Density-matrix bounds for HMgSH as the Mg–S bond stretches, (6e, 6o)

The model geometry is planar Cs, with these bond lengths in Å: Mg–S 2.32; Mg–H1 1.69; S–H2 1.34. Angles: S–Mg–H1 180°, H2–S–Mg 94°. From there Mg–S is set to r = 2, 2.32, 2.8, 3.4, 3.9, 4.6 and 5.8 Å, the pieces moving rigidly. At each point H is the Coulomb Hamiltonian of 6 electrons in the 6 natural orbitals of a ¹A′ CASSCF/cc-pVDZ solution, with 12 inner orbitals (10 a′, 2 a″) kept full. This finite model is defined by its integrals in double precision, and its lower bounds say nothing about the continuum.

Orbitals at 2.32 Å (Cs labels; main atomic weights; outer means beyond the valence shells):
1 (a″): S 3pπ
2 (a′): σ(Mg–S, S–H2); S 3p 71%, H2 1s 21%
3 (a′): on S; S 3p 72%, S 3s 15%
4 (a′): σ*(S–H2); H2 1s 38%, S 3p 35%, non-valence 15%
5 (a′): outer
6 (a″): outer S d

E(r) is H's lowest singlet eigenvalue, in millihartree (mEh) from −598.333 hartree. The correlation energy will mean its depth below the restricted Hartree–Fock solution of H that is reached from Φ, the closed-shell determinant of these orbitals with most weight in that state. How do the lower bounds hold up along this path, and do MP2 or coupled cluster fall below them?

Energy bounds are rounded outwards (lower ones down, upper ones up), and MP2, CCSD and CCSD(T) energies towards E. The bounds' gaps, and the percentages that follow, come from the printed numbers.

⟨H⟩ is linear in the one- and two-electron density matrices (the moments), so its minimum under conditions that every state obeys is a lower bound, here certified in interval arithmetic. The minimizing moments are called the optimum. With annihilators a, occupations n = a†a and their total N, ⟨B†B⟩ ≥ 0 for any linear combination B of monomials aa (D), a†a† (Q) or a†a (G). For aaa (T1) or a†aa (T2), the three-electron terms cancel in ⟨B†B + BB†⟩ ≥ 0. The moments are spin-invariant, and obey the sum rules ⟨X(N − 6)⟩ = ⟨XS_z⟩ = 0 for X = 1 or a†a.

Full CI gives the trial state Ψ (¹A′), which is numerically exact, so the gaps below are the lower bounds' own slack.
r | natural occupations | weight of Φ | correlation energy | E ≤
2 Å | 1.99 1.98 1.97 0.03 0.02 0.02 | 0.97 | 47.9 | −19.898
2.32 Å | 1.99 1.98 1.97 0.03 0.02 0.02 | 0.97 | 47.3 | −47.885
2.8 Å | 1.99 1.98 1.97 0.03 0.02 0.02 | 0.97 | 47.5 | −21.530
3.4 Å | 1.99 1.97 1.89 0.11 0.03 0.01 | 0.93 | 53.1 | 25.919
3.9 Å | 1.99 1.97 1.73 0.27 0.03 0.01 | 0.85 | 68.3 | 51.070
4.6 Å | 1.99 1.97 1.41 0.59 0.03 0.01 | 0.69 | 97.5 | 66.673
5.8 Å | 1.99 1.97 1.11 0.89 0.03 0.01 | 0.54 | 137 | 71.583

Lower bounds, with each gap as a share of the correlation energy:
r | DQ | DQG | DQG+T1 | DQG+T1+T2
2 Å | −196.9 (370%) | −24.90 (10%) | −20.974 (2.2%) | −19.967 (0.14%)
2.32 Å | −218.9 (362%) | −52.33 (9.4%) | −48.930 (2.2%) | −47.954 (0.15%)
2.8 Å | −189.5 (354%) | −26.03 (9.5%) | −22.511 (2.1%) | −21.604 (0.16%)
3.4 Å | −112.4 (260%) | 22.79 (5.9%) | 24.981 (1.8%) | 25.873 (0.087%)
3.9 Å | −71.4 (179%) | 48.18 (4.2%) | 50.079 (1.5%) | 51.036 (0.050%)
4.6 Å | −50.8 (120%) | 63.75 (3.0%) | 65.632 (1.1%) | 66.647 (0.027%)
5.8 Å | −46.0 (86%) | 68.67 (2.1%) | 70.551 (0.75%) | 71.562 (0.015%)
mean seconds | 0.04 | 0.08 | 0.1 | 0.6

Next is the DQG optimum, uncertified. An eigenvalue is the least value of a condition's mean square over B with coefficients of norm 1 (– if above −10⁻⁵).
r | DQG gap | largest difference from Ψ's occupations | T1 eigenvalue | T2 eigenvalue | gap closed by T1
2 Å | 5.002 | 0.0056 | −0.0049 | −0.0072 | 78%
2.32 Å | 4.445 | 0.0051 | −0.0042 | −0.0072 | 76%
2.8 Å | 4.50 | 0.0045 | −0.0043 | −0.0074 | 78%
3.4 Å | 3.129 | 0.0047 | −0.0040 | −0.0066 | 70%
3.9 Å | 2.89 | 0.0097 | −0.0047 | −0.0077 | 66%
4.6 Å | 2.923 | 0.018 | −0.0055 | −0.0089 | 64%
5.8 Å | 2.913 | 0.025 | −0.0058 | −0.0089 | 65%

At 2 Å, where the DQG gap is largest in mEh, Ψ has the leading weights |222000⟩ 0.969, |220200⟩ 0.0056, |121011⟩ 0.0043 (digits are occupations of that point's natural orbitals, in order). The DQG optimum violates T1, for example on orbitals 1 [S 3pπ], 2 [σ(Mg–S, S–H2)], 3 [on S], 4 [σ*(S–H2)] and 6 [outer S d]. Take B₁ = a₄↑a₃↑a₂↑ and B₂ = a₆↑a₂↑a₁↑ (braces are anticommutators).
rounded mean of | Ψ | DQG
{B₁†, B₁} = n₂↑n₃↑n₄↑ + (1−n₂↑)(1−n₃↑)(1−n₄↑) = 1 − n₂↑ − n₃↑ − n₄↑ + n₂↑n₃↑ + n₂↑n₄↑ + n₃↑n₄↑ | 0.0007 | 0.0006
{B₂†, B₂} = n₁↑n₂↑n₆↑ + (1−n₁↑)(1−n₂↑)(1−n₆↑) | 0.0021 | −0.0003
{B₁†, B₂} = −[n₂↑ + (1−n₂↑)]a†₃↑a†₄↑a₆↑a₁↑ = −a†₃↑a†₄↑a₆↑a₁↑ | 0.0010 | 0.0013
The last column's −0.0003 for B₂ is already impossible, and the cross term makes it worse. For B = B₁ − B₂, ⟨B†B + BB†⟩ = 0.0006 − 0.0003 − 2×0.0013 = −0.0023, against 0.0008 in Ψ. Alone, this 2×2 block gives E ≥ −24.76, closing 2.8% of the gap.

That optimum also violates T2, for example on orbitals 1 [S 3pπ], 2 [σ(Mg–S, S–H2)], 3 [on S], 4 [σ*(S–H2)] and 5, 6 [outer S d]. Take B₁ = a†₆↓a₃↑a₂↑, B₂ = a†₁↓a₅↑a₂↑ and B₃ = a†₁↓a₄↑a₂↑.
rounded mean of | Ψ | DQG
{B₁†, B₁} = n₂↑n₃↑(1−n₆↓) + (1−n₂↑)(1−n₃↑)n₆↓ = n₆↓ + n₂↑n₃↑ − n₂↑n₆↓ − n₃↑n₆↓ | 0.9725 | 0.9773
{B₂†, B₂} = (1−n₁↓)n₂↑n₅↑ + n₁↓(1−n₂↑)(1−n₅↑) | 0.0067 | 0.0043
{B₃†, B₃} = (1−n₁↓)n₂↑n₄↑ + n₁↓(1−n₂↑)(1−n₄↑) | 0.0020 | 0.0017
{B₁†, B₂} = [n₂↑ + (1−n₂↑)]a†₁↓a†₃↑a₆↓a₅↑ = a†₁↓a†₃↑a₆↓a₅↑ | −0.0300 | −0.0403
{B₁†, B₃} = [n₂↑ + (1−n₂↑)]a†₁↓a†₃↑a₆↓a₄↑ = a†₁↓a†₃↑a₆↓a₄↑ | 0.0052 | 0.0110
{B₂†, B₃} = [(1−n₁↓)n₂↑ − n₁↓(1−n₂↑)]a†₅↑a₄↑ = −(n₁↓ − n₂↑)a†₅↑a₄↑ | 0.0019 | 0.0033
For B = B₁ + 11B₂ − 13B₃, the last column gives ⟨B†B + BB†⟩ = 0.9773 + 121×0.0043 + 169×0.0017 − 22×0.0403 − 26×0.0110 − 286×0.0033 = −0.3315, against 0.7826 in Ψ. Alone, this 3×3 block gives E ≥ −24.84, closing 1.2% of the gap.

At 2.32 Å, Ψ has the leading weights |222000⟩ 0.969, |220200⟩ 0.0054, |121011⟩ 0.0047. The DQG optimum violates T1, for example on orbitals 1 [S 3pπ], 2 [σ(Mg–S, S–H2)], 3 [on S], 4 [σ*(S–H2)] and 6 [outer S d]. Take B₁ = a₆↑a₂↑a₁↑ and B₂ = a₄↑a₃↑a₂↑.
rounded mean of | Ψ | DQG
{B₁†, B₁} = n₁↑n₂↑n₆↑ + (1−n₁↑)(1−n₂↑)(1−n₆↑) = 1 − n₁↑ − n₂↑ − n₆↑ + n₁↑n₂↑ + n₁↑n₆↑ + n₂↑n₆↑ | 0.0020 | −0.0003
{B₂†, B₂} = n₂↑n₃↑n₄↑ + (1−n₂↑)(1−n₃↑)(1−n₄↑) | 0.0006 | −0.0004
{B₁†, B₂} = −[n₂↑ + (1−n₂↑)]a†₁↑a†₆↑a₄↑a₃↑ = −a†₁↑a†₆↑a₄↑a₃↑ | −0.0009 | −0.0013
The last column's −0.0004 for B₂ is already impossible, and the cross term makes it worse. For B = B₁ + B₂, ⟨B†B + BB†⟩ = −0.0003 − 0.0004 − 2×0.0013 = −0.0033, against 0.0008 in Ψ. Alone, this 2×2 block gives E ≥ −51.96, closing 8.3% of the gap.

That optimum also violates T2, for example on orbitals 1 [S 3pπ], 2 [σ(Mg–S, S–H2)], 4 [σ*(S–H2)] and 6 [outer S d]. Take B₁ = a†₁↓a₆↑a₄↑ and B₂ = a†₄↓a₄↑a₂↑.
rounded mean of | Ψ | DQG
{B₁†, B₁} = (1−n₁↓)n₄↑n₆↑ + n₁↓(1−n₄↑)(1−n₆↑) = n₁↓ − n₁↓n₄↑ − n₁↓n₆↑ + n₄↑n₆↑ | 0.9743 | 0.9792
{B₂†, B₂} = n₂↑n₄↑(1−n₄↓) + (1−n₂↑)(1−n₄↑)n₄↓ | 0.0007 | 0.0000
{B₁†, B₂} = [n₄↑ + (1−n₄↑)]a†₄↓a†₆↑a₂↑a₁↓ = a†₄↓a†₆↑a₂↑a₁↓ | −0.0122 | −0.0335
In the last column B₂ has a mean square of about zero, which by Cauchy–Schwarz leaves no room for such a cross term. For B = B₁ + 18B₂, ⟨B†B + BB†⟩ = 0.9792 + 324×0.0000 − 36×0.0335 = −0.2268, against 0.7619 in Ψ. Alone, this 2×2 block gives E ≥ −52.18, closing 3.4% of the gap.

At 5.8 Å, Ψ has the leading weights |222000⟩ 0.544, |220200⟩ 0.437, |202020⟩ 0.0050. The DQG optimum violates T2, for example on orbitals 1 [S 3pπ] and 6 [outer S d]. For B = a†₆↓a₆↑a₁↑, {B†, B} = n₁↑n₆↑(1−n₆↓) + (1−n₁↑)(1−n₆↑)n₆↓ = n₆↓ + n₁↑n₆↑ − n₁↑n₆↓ − n₆↑n₆↓ has the mean 0.0002 in Ψ, but −0.0018 in that optimum. Alone, this inequality, the better of two tried, gives E ≥ 69.00, closing 11% of the gap.

MP2, CCSD (iterated from the CISD amplitudes) and CCSD(T) are floating-point values for the same H, on the restricted Hartree–Fock solution that Φ relaxes to. A value below a lower bound is marked with the first rung that shows it. Unmarked values lie above E.
r | HOMO–LUMO gap (hartree) | MP2 | CCSD | CCSD(T)
2 Å | 0.74 | −10.8 | −19.743 | −19.803
2.32 Å | 0.73 | −38.8 | −47.730 | −47.794
2.8 Å | 0.69 | −12.3 | −21.375 | −21.434
3.4 Å | 0.39 | 42.2 | 26.083 | 26.019
3.9 Å | 0.27 | 77.6 | 51.28 | 51.119
4.6 Å | 0.19 | 110.2 | 66.88 | 66.43 < DQG+T1+T2
5.8 Å | 0.12 | 124.8 | 71.678 | 70.52 < DQG+T1
CCSD(T) is below this H's exact energy at 4.6 Å and 5.8 Å, at 5.8 Å by at least 71.562 − 70.52 = 1.042 mEh (0.76% of the correlation energy).

One point's lower bound and another's upper bound enclose E(5.8 Å) − E(2.32 Å), which the trial energies put at 119.468.
conditions | at least | at most | width over that
DQG | 68.67 − (−47.885) = 116.555 | 71.583 − (−52.33) = 123.913 | 6.2%
DQG+T1 | 70.551 − (−47.885) = 118.436 | 71.583 − (−48.930) = 120.513 | 1.7%
DQG+T1+T2 | 71.562 − (−47.885) = 119.447 | 71.583 − (−47.954) = 119.537 | 0.075%
DQG proves that 2.32 Å is the lowest of these points in this orbital space, whereas DQ cannot rule out 2 Å, 2.8 Å, 3.4 Å, 3.9 Å or 4.6 Å.